Pairing of 9 active protons in the orbits above ¹³²Sn: quasi-spin bounds

Above a frozen core, the model keeps five levels (g7/2, d5/2, d3/2, h11/2, s1/2) at ε = 0, 1, 2.4, 2.8, 3 MeV, with room for 4, 3, 2, 6, 1 time-reversed pairs. Of the 9 protons, one in d5/2 stays unpaired (seniority 1), and its fixed energy 1 is left out. With p_j pairs in level j, and S₊ = Σ S_j₊ creating a pair in any state,
H = 2 p₂ + 4.8 p₃ + 5.6 p₄ + 6 p₅ − G S₊S₋, G = 1 MeV.
Bound the lowest energy E in this sector.

Bounds are rounded outwards (lower ones down, upper ones up), and the terms that go into them to the safe side. Gaps come from the printed numbers, unless stated otherwise.

Blocking leaves Ω = 4, 2, 2, 6, 1 places for 4 pairs. The levels are quasi-spins 2, 1, 1, 3, 1/2, with S_j₊S_j₋ = p_j(Ω_j − p_j + 1). The Fermi sea p = (4, 0, 0, 0, 0) gives E ≤ 0 − 1·(4·1) = −4. The total quasi-spin is ≤ 15/2, so its Casimir gives S₊S₋ ≤ 4·12 = 48 and E ≥ 0 − 1·48 = −48. The state φ that attains 48 fills each level to 4/15, and has energy (4/15)·53.2 − 48 ≤ −33.8.

Cauchy–Schwarz. With weights w = 0.26, 0.19, 0.16, 0.32, 0.07 of sum 1, S₊S₋ ≤ Σ S_j₊S_j₋/w_j, so H ≥ Σ f_j(p_j) with convex f_j:
f₁ = −(1/0.26) p(5 − p), increments −15.4, −7.7, 0, 7.7
f₂ = 2 p − (1/0.19) p(3 − p), increments −8.5, 2.0
f₃ = 4.8 p − (1/0.16) p(3 − p), increments −7.7, 4.8
f₄ = 5.6 p − (1/0.32) p(7 − p), increments −13.2, −6.9, −0.7, 5.6, 11.9, 18.1
f₅ = 6 p − (1/0.07) p(2 − p), increments −8.3
The 4 smallest increments end at −8.3 (next: −7.7) and give p = (1, 1, 0, 1, 1), so E ≥ −15.39 − 8.53 + 0 − 13.15 − 8.29 ≥ −45.4.

Pair vibrations (RPA). Close the lowest level, with four pairs and energy 0. Let b = S_j₋/√Ω_j above and S_j₊/√Ω_j below. Then b†b is at most the number of excitations and [b, b†] ≤ 1, so Bogoliubov's sum of squares for true bosons, if stable, still bounds H from below. Give the bosons the coupling 0.12, and bound the other 0.88 of G by the Casimir. The modes solve
4/z + 2/(2 − z) + 2/(4.8 − z) + 6/(5.6 − z) + 1/(6 − z) = 1/0.12.
At z = 0.88 the left side is at most 4.546 + 1.786 + 0.511 + 1.272 + 0.196 < 1/0.12, so this chemical potential is stable, and the root below that is ≤ 0.88. Its shift from the closed level gives the zero-point energy, so E ≥ 0 − (0.88 − 0) − 0.88·48 ≥ −43.2.

Barta. No off-diagonal element of H is positive, so E is at least the least local energy Hψ/ψ of any ψ > 0. With the amplitude Π x_j^p_j on each placement of the 4 pairs, Hψ/ψ = Σ 2ε_j p_j − G[4 + (Σ p_j/x_j)(Σ (Ω_j − p_j) x_j)]. For x = 1, 0.8527, 0.7119, 0.6795, 0.6642, the five lowest of the 45 fillings p and the highest are
(4, 0, 0, 0, 0): 0 − 1·(4 + 4·7.8704) ≥ −35.482
(2, 2, 0, 0, 0): 4 − 1·(4 + 4.345491·8.165) ≥ −35.481
(0, 0, 2, 2, 0): 20.8 − 1·(4 + 5.75273·9.0876) ≥ −35.479
(0, 0, 0, 3, 1): 22.8 − 1·(4 + 5.9206·9.1677) ≥ −35.479
(0, 0, 0, 4, 0): 22.4 − 1·(4 + 5.8867·9.1524) ≥ −35.478
(2, 0, 0, 1, 1): 11.6 − 1·(4 + 4.9773·8.5267) ≥ −34.840
So E ≥ −35.482.

Two-level pieces. Write H as a sum of four pieces, each with one step of the spectrum and a share of G, so that E is at least the sum of their minima. With q pairs above level k, a piece is tridiagonal in q, for two quasi-spins that Perron–Frobenius makes maximal.
k | piece | quasi-spins | q | lowest ≥
1 | 2 q − 0.34 S₊S₋ | 2, 11/2 | 0 to 4 | −10.980
2 | 2.8 q − 0.5 S₊S₋ | 3, 9/2 | 0 to 4 | −18.094
3 | 0.8 q − 0.14 S₊S₋ | 4, 7/2 | 0 to 4 | −5.460
4 | 0.4 q − 0.02 S₊S₋ | 7, 1/2 | 0 to 1 | −0.911
Piece 1 has diagonal (−1.36, −3.78, −4.84, −4.54, −2.88) and off-diagonal −0.34·(√44, √120, √162, √128). Shifted by 10.980, its pivots are 9.62, 6.67, 4.06, 1.83, 0.0060 > 0.
Piece 2 has diagonal (−6, −7.7, −7.4, −5.1, −0.8) and off-diagonal −0.5·(√108, √192, √210, 12). Shifted by 18.094, its pivots are 12.1, 8.16, 4.81, 2.09, 0.031 > 0.
Piece 4 has diagonal (−0.88, −0.34) and off-diagonal −0.02·(√44). Shifted by 0.911, its pivots are 0.0310, 0.0033 > 0.
Summing all four, E ≥ −35.445.

The projected BCS state (S₁₊ + 0.86 S₂₊ + 0.72 S₃₊ + 0.68 S₄₊ + 0.66 S₅₊)⁴|blocked⟩/4! has a squared norm of about 229, the t⁴ coefficient of (1 + t)⁴ (1 + 0.7396 t)² (1 + 0.5184 t)² (1 + 0.4624 t)⁶ (1 + 0.4356 t). It has ⟨p⟩ ≈ 1.50, 0.604, 0.456, 1.24, 0.197 and, from unrounded values, Σ 2ε_j⟨p_j⟩ ≤ 11.5431 and ⟨S₊S₋⟩ ≥ 46.6556, so E ≤ 11.5431 − 1·46.6556 ≤ −35.112. Barta's least and greatest local energies Hψ/ψ for a converged ψ > 0 (45 components, 20 ms) give −35.114 ≤ E ≤ −35.113, with ⟨p⟩ ≈ 1.50, 0.608, 0.451, 1.24, 0.199. That upper bound is a gain of 31.113 MeV on the sea, of which this projected state misses 0.0032%.

The column G = 1 gives the gap from each lower bound above to −35.113, as a share of that gain. The other two use their own gains, and retuned, unrounded bounds.
method | G = 0.25 | G = 1 | G = 4 | time
Casimir | 413% | 41% | 8.6% | <1 ms
Cauchy–Schwarz | 57% | 33% | 25% | 50 ms
bosons | 181% | 26% | 5.5% | 0.1 s
Barta | 45% | 1.2% | 0.052% | 20 ms
two-level pieces | 41% | 1.1% | 0.052% | 70 ms